Lowest energy at 3 flux quanta per cell in a hexagonal lattice with plane group p6

A spinless charge in the infinite plane has H = (−i∇ − A)² + V, with

V = −0.3 C₁ + 0.2 C₂
C₁ = cos(2x − y) + cos(x − 2y) + cos(x + y)
C₂ = cos(3x − 2y) + cos(2x + y) + cos(x − 3y)

The coordinates are the phases bᵢ·r of the cell's reciprocal basis, so ∇² = ∂x² + ∂x∂y + ∂y², with energies in units of ħ²b₁²/2m. Reciprocal vectors G = (h, j) have integer entries, and |G|² = h² + hj + j². Lengths are in units of 1/b₁. The field B = curl A is uniform, and B times the cell's area is 2π × 3. Bound the bottom E₀ of the spectrum.

Bounds are rounded outwards (lower ones down, upper ones up) unless marked ≈, and the factors exp(−X/2) and √(1 − exp(−X)) below are rounded up. Percentages come from the printed numbers.

The cell's area is 4π²/√0.75, so B ≈ 0.4134967, and without V the Landau levels are (2n + 1)B. Term by term V ≥ −(0.3×3 + 0.2×3) = −1.5, and subdividing the cell proves V ≥ v = −1.21. Hence E₀ ≥ B + v ≥ −0.797. By the diamagnetic inequality, E₀ is also at least its value with no field, which plane waves put above −0.059. To mix the two, let K = (−i∇ − A)² ≥ B and write H = 0.6K + (0.4K + V). The bracket is at least the bottom of −0.4∇² + V, which plane waves put above −0.170. So E₀ ≥ 0.6B − 0.170 ≥ 0.078, better than either.

Let P project on the lowest Landau level. It turns a wave exp(iG·r) into exp(−X/2) times a unitary, with X = |G|²/2B. These are the waves of V and V²:

wave | G² | sum of coefficients' sizes ≤ | X | exp(−X/2) ≤
C₁ | 3 | 3 | 3.628 | 0.164
C₂ | 7 | 3 | 8.46 | 0.015
C₃ = cos x + cos y + cos(x − y) | 1 | 3 | 1.21 | 0.547
C₄ = cos 2x + cos 2y + cos(2x − 2y) | 4 | 3 | 4.837 | 0.090
C₅ = cos(3x − y) + cos(2x − 3y) + cos(x + 2y) | 7 | 3 | 8.46 | 0.015
C₆ = cos 3x + cos 3y + cos(3x − 3y) | 9 | 3 | 10.9 | 0.005
C₇ = cos(4x − 2y) + cos(2x − 4y) + cos(2x + 2y) | 12 | 3 | 14.5 | 0.001
C₈ = cos(4x − y) + cos(3x − 4y) + cos(x + 3y) | 13 | 3 | 15.7 | 0.001
C₉ = cos 4x + cos 4y + cos(4x − 4y) | 16 | 3 | 19.3 | 0.001
C₁₀ = cos(5x − 3y) + cos(3x + 2y) + cos(2x − 5y) | 19 | 3 | 23.0 | 0.001
C₁₁ = cos(5x − y) + cos(4x − 5y) + cos(x + 4y) | 21 | 3 | 25.4 | 0.001
C₁₂ = cos(6x − 4y) + cos(4x + 2y) + cos(2x − 6y) | 28 | 3 | 33.9 | 0.001

So ‖PVP‖ ≤ 0.9×0.164 + 0.6×0.015 = 0.1566. Each wave leaks out of the level with amplitude √(1 − exp(−X)), so the squared coupling to higher levels is at most (0.9×0.987 + 0.6×1)² ≤ 2.216. It's also at most ‖PV²P‖, and
V² = 0.195 + 0.09 C₁ + 0.04 C₂ − 0.06 C₃ − 0.06 C₄ − 0.06 C₅ + 0.09 C₆ + 0.045 C₇ − 0.06 C₈ − 0.06 C₉ − 0.06 C₁₀ + 0.04 C₁₁ + 0.02 C₁₂
makes that at most 0.195 + 0.27×0.164 + 0.12×0.015 + 0.18×0.547 + 0.18×0.09 + 0.18×0.015 + 0.27×0.005 + 0.135×0.001 + 0.18×0.001 + 0.18×0.001 + 0.18×0.001 + 0.12×0.001 + 0.06×0.001 ≤ 0.361. The two blocks of H are at least B − 0.1566 ≥ 0.2568 and 3B + v ≥ 0.0304. The 2×2 matrix with that diagonal and squared coupling 0.361 gives E₀ ≥ −0.468, which is no improvement. From above, the level's Gaussian state damps each wave by exp(−X). Centred at (2/3, 4/3)π, where C₁ ≈ 3.00 and C₂ ≈ −1.50, it gives E₀ ≤ 0.390.

The unitaries for (1, 0) and (0, 1) commute up to exp(±2πi × 1/3), so they reduce to 3×3 clock and shift matrices, times phases exp(iθ₁) and exp(iθ₂). Now let P keep N levels. At each θ, Ritz's method gives an upper bound. Any E < (2N + 1)B + v is a lower one if no eigenvalue falls below it on subtracting [PV²P − (PVP)²]/[(2N + 1)B + v − E] (Schur). The best state's energy is stationary in θ, so a grid of half-spacing δ misses it by at most ½Σ|V(G)|(|h| + |j|)²δ² ≈ 8.30δ², an allowance that the lower bounds include.

N | (2N + 1)B + v | E₀ ≥ | E₀ ≤ | width/(B − E₀) | allowance for θ | time
1 | 0.03 | −0.345 | 0.336 | 429% | 0.0031 | 1.9 s
2 | 0.86 | 0.028 | 0.336 | 194% | 0.0031 | 1.5 s
4 | 2.51 | 0.219 | 0.275 | 35% | 0.00035 | 5.0 s
8 | 5.82 | 0.250 | 0.263 | 8.2% | 0.00035 | 5.6 s
20 | 15.74 | 0.254622 | 0.254722 | 0.063% | 3.9×10⁻⁵ | 16 s

So 0.254622 ≤ E₀ ≤ 0.254722, and the lattice lowers the energy by between 0.158774 and 0.158875. The lowest level's upper bound alone finds 49% of the proved 0.158774. At other fields:

flux quanta | B | E₀ | B − E₀
0 | 0 | [−0.059, −0.058] | [0.058, 0.059]
2 | 0.2757 | [0.160, 0.162] | [0.113, 0.116]
3 | 0.4134967 | [0.254622, 0.254722] | [0.158774, 0.158875]
6 | 0.82699 | [0.539, 0.541] | [0.285, 0.288]